Building a superpotential for a potential that changes its power, one function at a time

In the continuum in three dimensions, H = −∇² + V(r) (ħ = 1, mass ½), with V(r) = 0.5r⁴/(1 + r²). Bound the lowest level E with ℓ = 0 and with ℓ = 1 by factorizing H. Errors are relative to the kinetic energy.

Bounds are rounded outwards (lower ones down, upper ones up). Errors come from the printed numbers, unless stated otherwise; those marked "under" are worst cases, rounded up.

For ℓ = 0 and any φ(r), let A = d/dr − 1/r + φ. On reduced radial functions H = A†A + L, where L = V + φ′ + 2φ/r − φ², so E ≥ inf L (Barta), as A†A ≥ 0. If the solution of Au = 0 has a finite norm and energy, it gives the upper bound ⟨L⟩. Maximizing inf L is a convex problem. Of 33 candidate terms, each step adds the one that does best and can be rounded and proved in interval arithmetic, with near ties going to the shorter formula. A few of the others, picked by rank, are compared with it, using unrounded and uncertified optima. The tables give each step's bounds, L at a few radii, and the time to round and prove the lower bound. Errors are measured from the middle of the node count's interval.

1. Alone, r leaves an error of 4.6%. Using r/√(25 + r²) instead would make it 2.2 times as large, and using r/(25 + r²) instead would make it 3.3 times as large. With φ = 0.67r, L = 2.01 − 0.4489r² + 0.5r⁴/(1 + r²) ≥ 1.778, tightest at r ≈ 1.5. Here u = r exp(−0.335r²).
2. Adding r/(1 + r²) removes 84% of the error. That gain would be 80% as large with r e^(−r²), under 1% with e^(−r) and under 1% with a constant. With φ = 0.698r − 0.092r/(1 + r²), L = 2.094 − 0.487204r² − 0.276/(1 + r²) + 0.128432r²/(1 + r²) + 0.5r⁴/(1 + r²) + 0.175536r²/(1 + r²)² ≥ 1.8174, tightest at r ≈ 0 and 1.6. Here u = r (1 + r²)^(0.046) exp(−0.349r²).
3. Adding r e^(−2r) removes 84% of the error. That gain would be 90% as large with r e^(−0.25r²), 55% with 1/√r and 38% with √r. With φ = 0.7065r − 0.132r/(1 + r²) + 0.0745r e^(−2r), L = 2.1195 − 0.49914225r² − 0.396/(1 + r²) + 0.186516r²/(1 + r²) + 0.5r⁴/(1 + r²) + 0.246576r²/(1 + r²)² + 0.2235e^(−2r) − 0.149r e^(−2r) − 0.1052685r²e^(−2r) + 0.019668r²e^(−2r)/(1 + r²) − 0.00555025r²e^(−4r) ≥ 1.8235, tightest at r ≈ 0.70 and 1.9.
4. Adding r e^(−r) removes 82% of the error. That gain would be 71% as large with r e^(−0.25r²). With φ = 0.704r − 0.076r/(1 + r²) + 0.0505r e^(−2r) − 0.06217r e^(−r), φ′ = 0.704 + 0.076(1 + r)(r − 1)/(1 + r²)² + 0.0505(1 − 2r)e^(−2r) + 0.06217(r − 1)e^(−r) and L ≥ 1.82443, tightest at r ≈ 0.50 and 1.3.
5. Adding r e^(−r²) removes 58% of the error. That gain would be 62% as large with r/√(0.25 + r²). With φ = 0.7029r − 0.056r/(1 + r²) + 0.052r e^(−2r) − 0.08363r e^(−r) − 0.0035r e^(−r²), φ′ = 0.7029 + 0.056(1 + r)(r − 1)/(1 + r²)² + 0.052(1 − 2r)e^(−2r) + 0.08363(r − 1)e^(−r) + 0.0035(2r² − 1)e^(−r²) and L ≥ 1.824547, tightest at r ≈ 1.2 and 2.1.

A validated node count gives 1.82463175 < E < 1.82463176, with a kinetic energy near 1.01.
step | lower | error | upper | error | L(0.2) | L(0.78) | L(1.3) | L(2) | L(3) | time
1 | 1.778 | 4.6% | 1.82514 | 0.050% | 1.993 | 1.852 | 1.782 | 1.814 | 2.020 | 8 ms
2 | 1.8174 | 0.72% | 1.824643 | 0.0011% | 1.8213 | 1.8309 | 1.8206 | 1.8208 | 1.8630 | 40 ms
3 | 1.8235 | 0.11% | 1.82463272 | 0.000096% | 1.8633 | 1.8237 | 1.8242 | 1.8236 | 1.8248 | 80 ms
4 | 1.82443 | 0.020% | 1.824631774 | under 3×10⁻⁶% | 1.82958 | 1.82476 | 1.82444 | 1.82464 | 1.82490 | 0.1 s
5 | 1.824547 | 0.0084% | 1.824631784 | under 4×10⁻⁶% | 1.82618 | 1.824645 | 1.824555 | 1.824554 | 1.82606 | 0.2 s

Refitting without one term multiplies the final unrounded error by 2500 (r), 9.8 (r/(1 + r²)), 40 (r e^(−2r)), 7.4 (r e^(−r)) and 2.4 (r e^(−r²)). At step 5 the dual optimum (uncertified), the lowest-energy distribution that these terms can't rule out, puts probabilities 0.120, 0.542 and 0.338 at r ≈ 0.458, 1.12 and 2.12. Its ⟨r⟩ ≈ 1.38 and ⟨V⟩ ≈ 0.813 compare with the true 1.38 and 0.813.

For ℓ = 1, L = V + φ′ + 4φ/r − φ².

1. Alone, r leaves an error of 1.7%. Using r/√(25 + r²) instead would make it 4.1 times as large, and using r/(25 + r²) instead would make it 7.1 times as large. With φ = 0.69r, L = 3.45 − 0.4761r² + 0.5r⁴/(1 + r²) ≥ 3.144, tightest at r ≈ 1.9. Here u = r² exp(−0.345r²).
2. Adding r/(1 + r²) removes 84% of the error. That gain would be 89% as large with r e^(−0.25r²). With φ = 0.703r − 0.069r/(1 + r²), L = 3.515 − 0.494209r² − 0.345/(1 + r²) + 0.097014r²/(1 + r²) + 0.5r⁴/(1 + r²) + 0.133239r²/(1 + r²)² ≥ 3.168, tightest at r ≈ 2.0. Here u = r² (1 + r²)^(0.0345) exp(−0.3515r²).
3. Adding r e^(−2r) removes 98% of the error. That gain would be 92% as large with e^(−r). With φ = 0.70701r − 0.09305r/(1 + r²) + 0.0439r e^(−2r), L = 3.53505 − 0.4998631401r² − 0.46525/(1 + r²) + 0.131574561r²/(1 + r²) + 0.5r⁴/(1 + r²) + 0.1774416975r²/(1 + r²)² + 0.2195e^(−2r) − 0.0878r e^(−2r) − 0.062075478r²e^(−2r) + 0.00816979r²e^(−2r)/(1 + r²) − 0.00192721r²e^(−4r) ≥ 3.17256, tightest at r ≈ 1.8 and 4.0.

A validated node count gives 3.17267541 < E < 3.17267542, with a kinetic energy near 1.72.
step | lower | error | upper | error | L(0.6) | L(1.2) | L(1.8) | L(2.4) | L(3) | time
1 | 3.144 | 1.7% | 3.17290 | 0.013% | 3.326 | 3.189 | 3.145 | 3.162 | 3.215 | 8 ms
2 | 3.168 | 0.27% | 3.1726803 | 0.00028% | 3.1827 | 3.1763 | 3.1685 | 3.1707 | 3.1819 | 40 ms
3 | 3.17256 | 0.0067% | 3.172675436 | under 2×10⁻⁶% | 3.17412 | 3.17272 | 3.17256 | 3.17264 | 3.17267 | 80 ms

At step 3 the dual optimum (uncertified), the lowest-energy distribution that these terms can't rule out, puts probabilities 0.160, 0.794 and 0.046 at r ≈ 0.854, 1.87 and 3.97. Its ⟨r⟩ ≈ 1.80 and ⟨V⟩ ≈ 1.45 compare with the true 1.81 and 1.45.

These factorizations alone put the excitation energy between 1.34792 and 1.34813.